Extending a lower bound as orbitals are added: one N=N bond and two lone pairs of trans-diazene with its N2–N3 bond stretched to 1.65 Å

trans-diazene (H₂N₂, SMILES [H]/N=N/[H], with its heavy atoms numbered from the left), with its N2–N3 bond stretched from 1.23 to 1.65 Å. We keep 8 electrons in 6 localized RHF/cc-pVDZ orbitals, and freeze the other 8. Filled in the mean field: 1 = sp(N2), 2 = sp(N3), 3 = σ(N2–N3), 4 = π(N2–N3). Empty: 5 = π*(N2–N3), 6 = σ*(N2–N3).

Let a_p and b_p remove an up and a down electron from orbital p, and E_pq = a_p†a_q + b_p†b_q. Then H = Σ h_pq E_pq + ½ Σ (pq|rs) (E_pq E_rs − δ_qr E_ps) is defined by these rounded integrals, with h_pq = h_qp and (pq|rs) = (qp|rs) = (rs|pq). Any others are set to zero. That can drop small repulsion integrals. With that and the rounding, this H is only a model of the active space. Energies are in millihartree.
h11 = −3709, h22 = −3709, h33 = −4092, h44 = −3463, h55 = −3520, h66 = −3621, h12 = 46, h13 = −224, h16 = −173, h23 = −224, h26 = 173
(11|11) = 789, (11|22) = 249, (11|33) = 469, (11|44) = 436, (11|55) = 477, (11|66) = 501, (22|22) = 789, (22|33) = 469, (22|44) = 436, (22|55) = 477, (22|66) = 501, (33|33) = 649, (33|44) = 489, (33|55) = 507, (33|66) = 622, (44|44) = 462, (44|55) = 487, (44|66) = 494, (55|55) = 533, (55|66) = 533, (66|66) = 644
(13|13) = 31, (14|14) = 40, (15|15) = 52, (16|16) = 47, (23|23) = 31, (24|24) = 40, (25|25) = 52, (26|26) = 47, (34|34) = 36, (35|35) = 19, (36|36) = 194, (45|45) = 190, (46|46) = 22, (56|56) = 30
(11|13) = 4, (11|16) = −16, (11|23) = 3, (11|26) = −35, (11|36) = 162, (11|45) = 180, (22|13) = 3, (22|16) = 35, (22|23) = 4, (22|26) = 16, (22|36) = −162, (22|45) = −180, (33|12) = −9, (33|13) = 37, (33|16) = 49, (33|23) = 37, (33|26) = −49, (44|12) = −4, (44|13) = 17, (44|16) = 24, (44|23) = 17, (44|26) = −24, (55|12) = −3, (55|13) = 12, (55|16) = 21, (55|23) = 12, (55|26) = −21, (66|12) = −6, (66|13) = 24, (66|16) = 37, (66|23) = 24, (66|26) = −37
(12|13) = −4, (12|16) = −5, (12|23) = −4, (12|26) = 5, (13|16) = 35, (13|26) = −2, (13|36) = 13, (13|45) = 4, (14|15) = 45, (14|25) = −3, (14|34) = 14, (14|35) = 8, (14|46) = 9, (14|56) = 10, (15|24) = 3, (15|25) = −5, (15|34) = 16, (15|35) = 6, (15|46) = 7, (15|56) = 12, (16|23) = 2, (16|26) = −3, (16|36) = −8, (16|45) = −16, (23|26) = −35, (23|36) = −13, (23|45) = −4, (24|25) = −45, (24|34) = 14, (24|35) = −8, (24|46) = −9, (24|56) = 10, (25|34) = −16, (25|35) = 6, (25|46) = 7, (25|56) = −12, (26|36) = −8, (26|45) = −16, (34|56) = 29, (35|46) = 20, (36|45) = 155

We have numbered the empty orbitals roughly in order of falling occupation, from a preliminary diagonalization of the whole active space. We begin with orbitals 1 to 5, dropping every term of H that has another, and then bring back orbital 6. H, E₀, the operators and the sums over orbitals always refer to the orbitals kept so far.

E₀ is the lowest energy of this finite-basis H for 8 electrons with total spin 0. ⟨H⟩ is linear in the moments γ_pq = ⟨E_pq⟩ and Γ(pq|rs) = ⟨E_pq E_rs⟩ − δ_qr γ_ps, the spin-free one- and two-electron reduced density matrices (RDMs). As H is real, we can take the state to be real, with γ_pq = γ_qp and Γ(pq|rs) = Γ(rs|pq) = Γ(qp|sr). Minimizing ⟨H⟩ over all values of the moments that meet a chosen set of necessary conditions is a semidefinite program, and gives a lower bound (the variational 2-RDM method, or bootstrap).

Our operators are the excitations E_pq, the triplet excitations M_pq = √6 b_p†a_q, the singlet pairs S_pq = b_q a_p + b_p a_q, the triplet pairs T_pq = √6 a_q a_p, the hole pairs S† and T†, and c_p = √2 a_p and c†. The square roots only clear fractions. Averaging a state over all directions of its spin leaves γ and Γ unchanged, so we always do so, for trial states too. Then γ and Γ determine the averages of our operators' products. Normal ordering gives
⟨E_pq†E_rs⟩ = δ_pr γ_qs + Γ(qp|rs)
⟨S_pq†S_rs⟩ = Γ(pr|qs) + Γ(ps|qr)
⟨T_pq†T_rs⟩ = Γ(pr|qs) − Γ(ps|qr)
For holes, add 2δ_pq w_rs + 2δ_rs w_pq − δ_ps w_rq − δ_rq w_ps to each Γ(pq|rs), where w = δ − γ.

The N-representability conditions that we impose are:
- Sum rules, two for the number of electrons and one for the total spin: Σ γ_pp = 8, Σ_r Γ(pq|rr) = 7γ_pq and Σ_r Γ(pr|rq) = −2γ_pq.
- Box bounds: 0 ≤ γ_pp ≤ 2, 0 ≤ Γ(pp|qq) ≤ 4, and any other γ is within ±1 and Γ within ±2.
- ⟨A†A⟩ ≥ 0 for each single operator A above.
- The square O†O has ⟨O†O⟩ ≥ 0 for every real combination O of the operators in a chosen basis, so that their moment matrix ⟨A†B⟩ is positive semidefinite. It has a block for each type of operator, and the constant 1 counts as type E. Complete blocks give the P (S, T), Q (S†, T†) and G (E, M) conditions. With only two holes, as at the start, Q alone would already be exact.

This H is small enough to diagonalize, so we do that first. To make a trial state, we take the main kets of the exact lowest state, and optimize and round their amplitudes. This trial state, which we don't normalize, gives an upper bound. In its kets, pq creates the singlet pair a_p†b_q† + a_q†b_p†, and pp creates a_p†b_p†.
ψ = 50|11 22 33 44⟩ − 22|11 22 33 55⟩ − 2|11 33 44 55⟩ − 2|22 33 44 55⟩
Its energy is U ≈ −17507.119, and its correlation energy, counted from its first ket, is 86. The orbitals hold 2.00, 2.00, 2.00, 1.68 and 0.33 electrons, each rounded separately. By the gap we mean U minus the lower bound, and by a gain or loss a rise or fall of the lower bound. We also solve with complete blocks beforehand, and use that bound and E₀ to judge our progress and decide when to stop.

We start with these operators in the basis:
Complete blocks: S
The bound is then −19939.

At each step we look for single operators or small groups that would rule out the current minimizer, and shortlist them, mainly by cheap estimates that use ψ. We try each candidate by solving again, and keep the one that raises the bound most per operator. Those that we show or work through are picked afterwards: the winner, and a sample that favours large gains and violations. Choices are made before rounding, and ties or very near ties are broken arbitrarily. Gains, losses and computed bounds follow from the rounded gaps, so a very small gain or loss shows as zero. Moments, matrix entries, weights and other diagnostics are each rounded from unrounded values, so they can disagree in the last digits, or show as zero when small. Numbers are computed in floating point unless they are called proved. Proved bounds are rounded outwards, and the windows between them come from the printed numbers, as do percentages. By the minimizer we mean the optimal moments, taken near their analytic centre if they aren't unique.

The dual solution is a certificate: it writes ⟨H⟩ as the bound plus nonnegative terms, such as weighted squares. A term's slack is its value in ψ, so the slacks add up to the gap and show where the bound, or ψ, falls short. In a tight certificate, an operator's square can therefore have a large weight only if the operator nearly annihilates ψ. A certificate's split into squares isn't unique, so squares that we quote in different places can come from different splits.

Step 1. The gap is 2432. We try 22 candidates, and show 12.
(a) The minimizer has Γ(11|45) = −2 (0.00 in ψ; coefficient 360 in ⟨H⟩, counting every term with this moment) and Γ(14|51) = 1.11 (0.00 in ψ; coefficient 90 in ⟨H⟩). For A = T14† and B = T15†,
⟨A†A⟩ = 6 − 3γ11 − 3γ44 + Γ(11|44) − Γ(14|41) = 0
⟨A†B⟩ = −3γ45 + Γ(11|45) − Γ(14|51) = −3.11, ⟨B†B⟩ = 6 − 3γ11 − 3γ55 + Γ(11|55) − Γ(15|51) = 0
So O = A + B has ⟨O†O⟩ = −6.2, against 0 in ψ.
Adding T14† and T15† would constrain Γ(11|45), whose box-bound term has slack 540. They gain 348.
(b) The minimizer has Γ(22|45) = 2 (0.00 in ψ; coefficient −360 in ⟨H⟩) and Γ(24|52) = −1.11 (0.00 in ψ; coefficient −90 in ⟨H⟩). For A = T24† and B = T25†,
⟨A†A⟩ = 6 − 3γ22 − 3γ44 + Γ(22|44) − Γ(24|42) = 0
⟨A†B⟩ = −3γ45 + Γ(22|45) − Γ(24|52) = 3.11, ⟨B†B⟩ = 6 − 3γ22 − 3γ55 + Γ(22|55) − Γ(25|52) = 0
So O = A − B has ⟨O†O⟩ = −6.2, against 0 in ψ.
Adding T24† and T25† would constrain Γ(22|45), whose box-bound term has slack 540. They gain 348.
(c) The minimizer has Γ(15|34) = −2 (0.00 in ψ; coefficient 32 in ⟨H⟩) and Γ(25|34) = 2 (0.00 in ψ; coefficient −32 in ⟨H⟩). For A = T45†, B = T13† and C = T23†,
⟨A†A⟩ = 6 − 3γ44 − 3γ55 + Γ(44|55) − Γ(45|54) = 0
⟨A†B⟩ = Γ(14|35) − Γ(15|34) = 3.76, ⟨B†B⟩ = 6 − 3γ11 − 3γ33 + Γ(11|33) − Γ(13|31) = 0
⟨A†C⟩ = Γ(24|35) − Γ(25|34) = −3.76, ⟨B†C⟩ = −3γ12 + Γ(12|33) − Γ(13|32) = 2.09, ⟨C†C⟩ = 6 − 3γ22 − 3γ33 + Γ(22|33) − Γ(23|32) = 0
So O = A − 0.9B + 0.9C has ⟨O†O⟩ = −17, against 0 in ψ.
Adding T13†, T23† and T45† would constrain Γ(12|33), Γ(15|34) and Γ(25|34), whose box-bound terms have slack 34 + 32 + 32 = 98. They gain 76.
Gains from other candidates: the constant and E31 → 59; E24 and E25 → 80; M14 and M15 → 108; S14† and S15† → 87; T13† and T45† → 30; T15† and T25† → 18; T23† and T45† → 30; c1† and c3† → 162; c2† and c3† → 162.
We keep T14† and T15†. The new certificate has T14† in the square of T14† + 0.1 T15†, with weight 895, and its cross terms with T14† supply 176 of the coefficient 360 of Γ(11|45) in ⟨H⟩.

In tables, O combines the new operators, and perhaps some already in the basis, so that its square has a negative average at the minimizer.

Steps 2 to 17, showing only what we keep:
step | gap | add | O | ⟨O†O⟩ | in ψ | gain
2 | 2084 | E22, E33, E45 | E45 − 0.7 E22 + 0.7 E33 | −5.3 | 0.33 | 394
3 | 1690 | E11 | E45 + 0.9 E11 − 0.9 E22 | −2.2 | 0.33 | 267
4 | 1423 | c1†, c2†, c3† | c3† + 0.8 c2† + 0.7 c1† | −3.2 | <0.01 | 364
5 | 1059 | E54 | E54 + 0.8 E45 | −2.1 | 0.70 | 188
6 | 871 | E13 | E13 − 0.7 E11 + 0.7 E22 | −3.9 | 0.01 | 103
7 | 768 | E23 | E23 + E45 | −3.1 | 0.33 | 100
8 | 668 | E21 | E21 − E23 | −2.3 | 0.01 | 41
9 | 627 | T24†, T25† | T15† + 0.9 T25† + 0.8 T24† | −10 | 0 | 104
10 | 523 | T35† | T15† + T35† | −6.2 | 0 | 42
11 | 481 | E31 | E31 + 0.7 E13 − 0.7 E21 | −2.3 | <0.01 | 39
12 | 442 | E32 | E23 + E32 | −0.82 | 0.003 | 32
13 | 410 | S11†, S22†, S45† | S45† + 0.8 S11† − 0.7 S22† | −3.5 | <0.01 | 87
14 | 323 | S33†, S44† | S33† + S44† | −5.0 | 0.65 | 54
15 | 268.9 | S55† | S11† + 0.9 S22† + 0.9 S55† | −3.2 | 2.3 | 56.9
16 | 212.0 | S23† | S23† + S44† | −2.5 | 0.65 | 32.4
17 | 179.6 | S13† | S13† + S44† | −3.6 | 0.65 | 38.3

With 26 operators added, the gap is 141.3. We stop here to keep the program small. We try removing each operator in turn, and drop S11, S13, S22, S23, S33, S44 and S45, which add little. The gap is then 142.4.

The sum-of-squares certificate for the conditions that we chose, rounded to rational numbers and verified in exact arithmetic, proves E₀ ≥ −17649.6.

With the trial state, we have proved −17649.6 ≤ E₀ ≤ −17507.1, a window of 142.5, or 1.7 times ψ's correlation energy. Our earlier diagonalization gave E₀ ≈ −17507.4, so the lower bound is off by 142.2 and the upper by 0.3.

Now bring back orbital 6, σ*(N2–N3). That can lower E₀, so the last lower bound need not hold.

As before, we first diagonalize H, solve with complete blocks, and make a trial state:
ψ = 100|11 22 33 44⟩ − 33|11 22 33 55⟩ − 14|11 22 44 66⟩ + 9|11 22 55 66⟩ + 5|11 22 34 56⟩ − 5|11 22 36 45⟩ − 4|11 33 44 55⟩ − 4|22 33 44 55⟩ − 3|11 33 44 66⟩ − 3|22 33 44 66⟩ − 2|11 22 33 66⟩ − 2|11 23 44 66⟩ + 2|11 23 55 66⟩ + 2|11 26 33 45⟩ − 2|13 22 44 66⟩ + 2|13 22 55 66⟩ + 2|16 22 33 45⟩ − |11 22 44 55⟩ − |11 26 33 44⟩ + |11 36 44 55⟩ + |16 22 33 44⟩ − |22 36 44 55⟩
Its energy is U ≈ −17568.424, and its correlation energy, counted from its first ket, is 147. The orbitals hold 1.99, 1.99, 1.92, 1.77, 0.24 and 0.08 electrons, each rounded separately.

With the basis that we have, the bound is −23816.

No operator in the basis acts on the new orbital yet. So for as long as box bounds account for over 30% of the gap, we try whole classes of operators that do, and keep the class that gains most per operator if it closes at least a fifth of the gap. The gap is 6248.
Slack in each block or other part of the certificate, leaving out any that rounds to zero: box bounds 6136, single operators 22, E 23, S 36, S† 12, T† 10, c† 9.
Terms with most slack, taking at most one from each block: 310(2 + Γ(36|54)) has 658; 324(2 + Γ(11|36)) has 647; 324(2 − Γ(22|36)) has 647.
The off-diagonal moments that lower the minimizer's energy most, relative to ψ, are Γ(36|54) = −2 (0.12 in ψ; coefficient 310 in ⟨H⟩), Γ(11|36) = −2 (0.00 in ψ; coefficient 324 in ⟨H⟩), Γ(22|36) = 2 (0.00 in ψ; coefficient −324 in ⟨H⟩) and Γ(36|45) = −2 (−0.28 in ψ; coefficient 310 in ⟨H⟩).
add | gain
E16, E26, E36, E46, E56 | 4197
E16, E26, E36, E46, E56, E61, E62, E63, E64, E65, E66 | 5109
E61, E62, E63, E64, E65 | 3619
M16, M26, M36, M46, M56 | 41
M16, M26, M36, M46, M56, M61, M62, M63, M64, M65, M66 | 676
M61, M62, M63, M64, M65 | 0
S16, S26, S36, S46, S56, S66 | 546
S16†, S26†, S36†, S46†, S56†, S66† | 2515
T16, T26, T36, T46, T56 | 174
T16†, T26†, T36†, T46†, T56† | 567
We keep E16, E26, E36, E46 and E56.

The gap is 2051.
Slack by part: box bounds 1747, single operators 6, E 173, S 98, S† 21, T† 3, c† 3.
Off the diagonal, the energy is lowered most by Γ(36|36) = −2 (−0.29 in ψ; coefficient 194 in ⟨H⟩), Γ(36|45) = −1.01 (−0.28 in ψ; coefficient 310 in ⟨H⟩), Γ(11|45) = −0.51 (0.00 in ψ; coefficient 360 in ⟨H⟩) and γ23 = 0.40 (0.01 in ψ; coefficient −448 in ⟨H⟩).
add | gain
E61, E62, E63, E64, E65 | 824
E61, E62, E63, E64, E65, E66 | 912
M16, M26, M36, M46, M56 | 58
M16, M26, M36, M46, M56, M61, M62, M63, M64, M65, M66 | 686
M61, M62, M63, M64, M65 | 47
S16, S26, S36, S46, S56, S66 | 539
S16†, S26†, S36†, S46†, S56†, S66† | 1218
T16, T26, T36, T46, T56 | 12
T16†, T26†, T36†, T46†, T56† | 281
We keep S16†, S26†, S36†, S46†, S56† and S66†.

The gap is 833.
Slack by part: box bounds 549, single operators 17, E 89, S 50, S† 119, T† 3, c† 6.
Off the diagonal, the energy is lowered most by Γ(36|45) = −0.82 (−0.28 in ψ; coefficient 310 in ⟨H⟩), γ23 = 0.38 (0.01 in ψ; coefficient −448 in ⟨H⟩), γ13 = 0.33 (0.01 in ψ; coefficient −448 in ⟨H⟩) and Γ(34|56) = −2 (−0.12 in ψ; coefficient 58 in ⟨H⟩).
add | gain
E61, E62, E63, E64, E65 | 181
E61, E62, E63, E64, E65, E66 | 182
M16, M26, M36, M46, M56 | 2
M16, M26, M36, M46, M56, M61, M62, M63, M64, M65, M66 | 35
M61, M62, M63, M64, M65 | 0
S16, S26, S36, S46, S56, S66 | 384
T16, T26, T36, T46, T56 | 0
T16†, T26†, T36†, T46†, T56† | 258
We keep S16, S26, S36, S46, S56 and S66.

The gap is 449.
Slack by part: box bounds 196, single operators 14, E 78, S 58, S† 92, T† 3, c† 8.
Off the diagonal, the energy is lowered most by γ23 = 0.40 (0.01 in ψ; coefficient −448 in ⟨H⟩), γ13 = 0.34 (0.01 in ψ; coefficient −448 in ⟨H⟩), Γ(36|36) = −0.85 (−0.29 in ψ; coefficient 194 in ⟨H⟩) and Γ(34|65) = −1.81 (−0.01 in ψ; coefficient 58 in ⟨H⟩).
add | gain
E61, E62, E63, E64, E65 | 113
E61, E62, E63, E64, E65, E66 | 116
M16, M26, M36, M46, M56 | 1
M16, M26, M36, M46, M56, M61, M62, M63, M64, M65, M66 | 13
M61, M62, M63, M64, M65 | 0
T16, T26, T36, T46, T56 | 0
T16†, T26†, T36†, T46†, T56† | 58
We keep E61, E62, E63, E64 and E65.

The gap is 336.
Off the diagonal, the energy is lowered most by Γ(34|65) = −1.98 (−0.01 in ψ; coefficient 58 in ⟨H⟩), Γ(26|44) = 1.97 (−0.03 in ψ; coefficient −48 in ⟨H⟩) and Γ(16|44) = −1.93 (0.03 in ψ; coefficient 48 in ⟨H⟩).
add | gain
E66 | 3
M16, M26, M36, M46, M56 | 0
M16, M26, M36, M46, M56, M61, M62, M63, M64, M65, M66 | 4
M61, M62, M63, M64, M65 | 0
T16, T26, T36, T46, T56 | 0
T16†, T26†, T36†, T46†, T56† | 72
We keep T16†, T26†, T36†, T46† and T56†.

We try the classes once more, but the one that gains most per operator would close less than a fifth of the gap, so we leave it out.

Step 1. The gap is 263.9. We try 30 candidates, and show 6.
Terms with most slack: 16(2 + Γ(15|34)) has 32; 16(2 − Γ(25|34)) has 32.
add | O | ⟨O†O⟩ | in ψ | gain
E34 | E34 + E56 | −3.5 | 0.14 | 34.6
E35 | E35 − E46 | −3.9 | 0.03 | 34.3
E66 | E66 − 0.8 E32 − 0.6 E23 − 0.6 E31 | −0.41 | 0.14 | 9.9
S14†, S24†, S34† | S34† + 0.8 S24† + 0.6 S14† | −2.7 | 0.03 | 42.1
T16, T26, T45 | T45 + 0.7 T16 + 0.7 T26 | −10 | 0.3 | 20.6
T45† | T36† + T45† | −7.8 | 0.01 | 59.2
We keep T45†, which puts a triplet pair into π(N2–N3) and π*(N2–N3).

Step 2. The gap is 204.7. We try 30 candidates, and show 7.
Slack by part: box bounds 88, single operators 4, E 29, S 55, S† 21, T† 5, c† 3.
(a) The minimizer has Γ(36|36) = −0.44 (−0.29 in ψ; coefficient 194 in ⟨H⟩), Γ(66|66) = 0.01 (0.06 in ψ) and Γ(33|33) = 1.75. For O = S66 + 0.2 S33,
⟨O†O⟩ = 2Γ(66|66) + 0.08Γ(33|33) + 0.8Γ(36|36) = 0.020 + 0.140 − 0.352 = −0.192, against 0.034 in ψ.
Adding S33 gains 4.9.
(b) The minimizer has Γ(14|25) = 2 (0.00 in ψ; coefficient −6 in ⟨H⟩) and Γ(15|24) = −2 (0.00 in ψ; coefficient 6 in ⟨H⟩). For A = T45†, B = T12†, C = T13† and D = T23†,
⟨A†A⟩ = 6 − 3γ44 − 3γ55 + Γ(44|55) − Γ(45|54) = 0.00
⟨A†B⟩ = Γ(14|25) − Γ(15|24) = 4, ⟨B†B⟩ = 6 − 3γ11 − 3γ22 + Γ(11|22) − Γ(12|21) = 0
⟨A†C⟩ = Γ(14|35) − Γ(15|34) = 3.91, ⟨B†C⟩ = −3γ23 + Γ(11|23) − Γ(12|31) = −0.36, ⟨C†C⟩ = 6 − 3γ11 − 3γ33 + Γ(11|33) − Γ(13|31) = 0
⟨A†D⟩ = Γ(24|35) − Γ(25|34) = −3.90, ⟨B†D⟩ = 3γ13 + Γ(12|23) − Γ(13|22) = 0.13, ⟨C†D⟩ = −3γ12 + Γ(12|33) − Γ(13|32) = 0.16, ⟨D†D⟩ = 6 − 3γ22 − 3γ33 + Γ(22|33) − Γ(23|32) = 0
So O = A − 0.6B − 0.6C + 0.6D has ⟨O†O⟩ = −15, against less than 0.1 in ψ.
Adding T12†, T13† and T23† would constrain Γ(15|34), Γ(25|34), Γ(14|25) and Γ(15|24), whose box-bound terms have slack 32 + 32 + 12 + 12 = 88. They gain 105.6, and separately they gain 24.4, 34.9 and 33.6.
Gains from other candidates: E66 → 10.0; T12† → 24.4; T13† → 34.9; T23† → 33.6; T34† → 3.1.
We keep T12†, T13† and T23†. Since T13† puts an electron into the nearly full sp(N2), it nearly annihilates ψ, and its square averages to only 0.0005 there. The new certificate has T13† in the square of T13† − 0.35 T16† + 0.28 T12† − 0.06 T45† + …, with weight 64, and its cross terms with T13† supply 8.0 of the coefficient 32 of Γ(15|34) in ⟨H⟩.

If a square averages to −v at the minimizer, forcing it up to zero should raise the bound by about kv²/2, where k is its stiffness. A new operator often gains more than that, since it allows other squares too. One extra solve gives the stiffness of every square: 1/k = gᵀ(∇²Φ)⁻¹g, where g is the gradient of that average with respect to the independent moments, and Φ = −μ Σ log det is the interior-point solver's barrier, summed over the blocks and scalar inequalities, at the central path's point with μ = gap/200. These estimates can be a poor guide, so we leave them out at steps where box bounds account for much of the gap, and out of a step's table, or its set of worked examples, if that has an estimate far above the gap.

Step 3. The gap is 99.1. We try 31 candidates, and show 8.
Slack by part: single operators 5, E 17, S 50, S† 21, T† 6.
Off the diagonal, the energy is lowered most by Γ(22|45) = 0.18 (0.00 in ψ; coefficient −360 in ⟨H⟩), γ13 = 0.15 (0.01 in ψ; coefficient −448 in ⟨H⟩), γ23 = 0.13 (0.01 in ψ; coefficient −448 in ⟨H⟩) and Γ(11|45) = −0.14 (0.00 in ψ; coefficient 360 in ⟨H⟩).
add | lowest eigenvector of the enlarged matrix | eigenvalue −v | eigenvector's square in ψ | k | kv²/2 | gain
E41 | 0.8 E46 + 0.5 E41 + 0.2 E56 + 0.1 E65 + … | −0.044 | 0.087 | 150 | 0.1 | 0.1
E44 | 0.6 E44 + 0.3 E23 + 0.3 E13 + 0.3 E32 + … | −0.56 | 0.16 | 67 | 11 | 15.1
M36, M45 | 0.7 M36 − 0.7 M45 | −0.40 | 0.25 | 93 | 7.4 | 6.5
S22 | 0.6 S66 + 0.6 S55 − 0.3 S12 + 0.1 S22 + … | −0.057 | 0.44 | 180 | 0.3 | 1.2
S12† | 0.8 S12† − 0.4 S55† − 0.2 S11† − 0.3 S13† + … | −0.59 | 0.32 | 0.43 | 0.1 | 8.4
S14†, S34† | 0.7 S34† + 0.7 S14† + 0.2 S56† + 0.1 S46† | −0.74 | 0.012 | 60 | 16 | 18.1
S24†, S34† | 0.7 S34† + 0.7 S24† − 0.2 S46† + 0.1 S56† | −0.81 | 0.010 | 51 | 17 | 21.2
T34† | 0.7 T34† + 0.5 T14† + 0.3 T24† − 0.3 T15† + … | −0.49 | 0.026 | 51 | 6.1 | 11.1
We keep E44, which counts the electrons in π(N2–N3). To see why E44 and E11 go together, note that E44|11 22 33 44⟩ = E11|11 22 33 44⟩. So this ket of ψ is annihilated by E44 − E11. Its square averages to 0.44 in ψ, against 3.5 for E44 alone. The new certificate has E44 in the square of E23 + 0.96 E13 − 0.73 E26 + 0.73 E44 − 0.7 E11 + …, with weight 23, and its cross terms with E44 supply all of the coefficient 34 of Γ(23|44) in ⟨H⟩.

Step 4. The gap is 84.0. We try 31 candidates, and show 10.
Terms with most slack: the square of S56 + 0.59 S34 − 0.41 S25 + 0.41 S15 + … with weight 33 has 16; the square of S11† + 0.98 S22† + 0.62 S55† + 0.54 S33† + … with weight 22 has 16.
(a) The minimizer has γ13 = 0.117 (0.01 in ψ; coefficient −448 in ⟨H⟩), γ11 = 1.89, γ33 = 1.862, γ44 = 1.715, Γ(13|13) = 0.005, Γ(13|31) = −1.740, Γ(13|44) = 0.014 and Γ(44|44) = 1.58. For O = E13 + 0.8 E31 + 0.7 E44 − 1.4,
⟨O†O⟩ = [γ33 + Γ(13|31)] + 0.64[γ11 + Γ(13|31)] + 0.49[γ44 + Γ(44|44)] + 1.96 + 1.6Γ(13|13) + 2.52Γ(13|44) − 5.04γ13 − 1.96γ44 = 3.793 (diagonal) − 3.908 (cross terms) = −0.115, against 0.25 in ψ.
Adding the constant would give the enlarged matrix the lowest eigenvalue −0.046, whose eigenvector's square has stiffness 1700, which suggests a gain of 1.8. It gains 4.5.
(b) The minimizer has Γ(24|53) = 0.48 (0.00 in ψ; coefficient −16 in ⟨H⟩) and γ55 = 0.49 (0.24 in ψ). For A = T34† and B = T25†,
⟨A†A⟩ = 6 − 3γ33 − 3γ44 + Γ(33|44) − Γ(34|43) = 0
⟨A†B⟩ = Γ(23|54) − Γ(24|53) = −0.45, ⟨B†B⟩ = 6 − 3γ22 − 3γ55 + Γ(22|55) − Γ(25|52) = 0.07
So O = A + 0.9B has ⟨O†O⟩ = −0.75, against 0.061 in ψ.
Adding T34† would give eigenvalue −0.58 and stiffness 17, so we expect 2.9. It gains 7.9.
(c) The minimizer has Γ(15|25) = 0.52 (0.00 in ψ; coefficient −10 in ⟨H⟩), Γ(11|22) = 3.56 (3.97 in ψ), γ22 = 1.89, γ55 = 0.49, Γ(12|21) = −1.78 and Γ(55|55) = 0.35. For O = S12† − 0.3 S55†,
⟨O†O⟩ = [2 − γ11 − γ22 + Γ(11|22) + Γ(12|21)] + 0.09[4 − 4γ55 + 2Γ(55|55)] − 1.2Γ(15|25) = 0.00 + 0.25 − 0.62 = −0.37, against 0.31 in ψ.
Adding S12† would give eigenvalue −0.53 and stiffness 0.17, so we expect less than 0.1. It gains 8.2.
Gains from other candidates: E15 → 0.1; E35 → 1.8; E66 → 5.2; S33 → 5.0; S15† → 1.1; S24† → 1.8; S25† → 0.7.
We keep S12†, which puts a singlet pair into sp(N2) and sp(N3). Since S12† puts an electron into the nearly full sp(N2), it nearly annihilates ψ, and its square averages to about 0 there. The new certificate has S12† in the square of S12† + 0.14 S26† + 0.13 S23† − 0.03 S55† + …, with weight 81, and its cross terms with S12† supply all of the coefficient −10 of Γ(15|25) in ⟨H⟩.

Step 5. The gap is 75.8. We try 32 candidates, and show 6.
add | eigenvector | −v | in ψ | k | kv²/2 | gain
E41 | 0.9 E46 + 0.4 E41 + 0.06 E64 + 0.03 E65 + … | −0.047 | 0.052 | 230 | 0.3 | 0.5
E66 | 0.6 E66 − 0.4 E13 − 0.4 E31 − 0.3 E23 + … | −0.12 | 0.073 | 300 | 2.2 | 4.7
S15†, S25†, S34† | 0.7 S34† + 0.5 S15† − 0.4 S25† + 0.1 S56† + … | −0.68 | 0.006 | 44 | 10 | 18.5
S15†, S34† | 0.7 S34† + 0.6 S15† + 0.2 S56† + … | −0.53 | 0.008 | 26 | 3.7 | 10.3
S24†, S25†, S34† | 0.7 S34† − 0.6 S25† + 0.5 S24† + 0.2 S56† + … | −0.65 | 0.012 | 54 | 11 | 17.3
T34† | 0.7 T34† − 0.5 T15† + 0.4 T25† + 0.1 T14† + … | −0.55 | 0.041 | 19 | 2.9 | 6.1
We keep S15†, S25† and S34†. Note that S34†|11 22 34 56⟩ = −2 S56†|11 22 33 44⟩ and S34†|11 22 36 45⟩ = S56†|11 22 33 44⟩. In ψ, |11 22 34 56⟩, |11 22 36 45⟩ and |11 22 33 44⟩ have amplitudes 5, −5 and 100, so they cancel in S34† + 0.15 S56†. Its square averages to 0.0087 in ψ, against 0.053 for S34† alone. The new certificate has S34† in the square of S34† + 0.23 S56† + 0.11 S15† − 0.1 S25† + …, with weight 71, and its cross terms with S34† supply 15 of the coefficient 16 of Γ(14|53) in ⟨H⟩.

Step 6. The gap is 57.3. We try 27 candidates.
Terms with most slack: the square of S11† + 0.98 S22† + 0.56 S55† + 0.45 S44† + … with weight 24 has 14; the square of E36 + 0.92 E11 − 0.87 E22 + 0.82 E45 + … with weight 174 has 6; the square of S56 − 0.44 S46 + 0.24 S34 − 0.24 S35 + … with weight 14 has 3.2.
Off the diagonal, the energy is lowered most by Γ(22|45) = 0.12 (0.00 in ψ; coefficient −360 in ⟨H⟩), Γ(11|45) = −0.11 (0.00 in ψ; coefficient 360 in ⟨H⟩), γ23 = 0.10 (0.01 in ψ; coefficient −448 in ⟨H⟩) and γ13 = 0.10 (0.01 in ψ; coefficient −448 in ⟨H⟩).
As a check, we then solve for each operator not yet in block E, with these gains: the constant → 2.3; E12 → 1.7; E14 → 0.0; E15 → 0.9; E24 → 0.0; E25 → 0.7; E34 → 0.0; E35 → 0.3; E41 → 0.0; E42 → 0.0; E43 → 0.7; E51 → 0.5; E52 → 0.3; E53 → 0.0; E55 → 1.1; E66 → 4.5.
And for each not yet in block S: S11 → 1.0; S13 → 0.1; S22 → 0.9; S23 → 0.1; S33 → 2.3; S44 → 0.6; S45 → 0.2.
And for each not yet in block S†: S14† → 7.6; S24† → 6.4; S35† → 5.1.
And for each not yet in block T†: T34† → 6.2.
The best of these is also the best of our candidates. We keep S14†, which puts a singlet pair into sp(N2) and π(N2–N3). The new certificate has S14† in the square of S14† + 0.12 S34† + 0.1 S25† + 0.07 S46† + …, with weight 96, and its cross terms with S14† supply 24 of the coefficient 28 of Γ(14|43) in ⟨H⟩.

Steps 7 to 10, showing only what we keep:
step | gap | add | O | ⟨O†O⟩ | in ψ | gain
7 | 49.7 | S24† | S24† − S25† | −0.79 | 0.004 | 18.5
8 | 31.2 | S35† | S15† + S35† | −0.28 | 0.026 | 9.4
9 | 21.76 | S44 | S66 + 0.9 S55 + 0.4 S44 | −0.35 | 0.17 | 2.36
10 | 19.40 | S33 | S66 + 0.2 S33 | −0.047 | 0.034 | 0.84

With 41 operators added, the gap is 18.56. We stop here to keep the program small. We try removing each operator in turn, and drop 23 that add little. We keep these, with a gap of 19.44:
Complete blocks: S†
Block E: E11, E13, E16, E22, E23, E26, E36, E45, E54, E61, E62, E63
Block S: S16, S26, S33, S44, S55, S66
Block T†: all but T34† and T56†

The sum-of-squares certificate for the conditions that we chose, rounded to rational numbers and verified in exact arithmetic, proves E₀ ≥ −17587.87. These are some of its main squares:
weight | operator | slack
269 | E36 + 0.5 E45 + 0.35 E11 − 0.35 E22 + … | 2.5
178 | S11† + 0.2 S13† + 0.13 S45† + 0.1 S36† + … | 0.8
68 | S34† + 0.23 S56† | 1.1
66 | E45 − 0.38 E16 − 0.38 E26 + 0.37 E54 + … | 1.5
33 | T35† + 0.53 T46† − 0.13 T14† + 0.13 T24† | 2.2
Note that E11|11 22 33 44⟩ = E22|11 22 33 44⟩. So this ket of ψ is annihilated by E11 − E22. Its square averages to 0.024 in ψ, against 4.0 for E11 alone.

With the trial state, we have proved −17587.87 ≤ E₀ ≤ −17568.42, a window of 19.45, or 13% of ψ's correlation energy. Our earlier diagonalization gave E₀ ≈ −17569.73, so the lower bound is off by 18.14 and the upper by 1.31.

Here is a summary, with the gaps that complete blocks would leave, alone and with the T1 and T2 conditions (⟨O†O + OO†⟩ ≥ 0 for every cubic O):
orbitals | operators kept | gap | with P, Q and G | with T1 and T2 too
5 | 34 | 142.4 | 0.290 | 0.290
6 | 52 | 19.44 | 10.29 | 2.404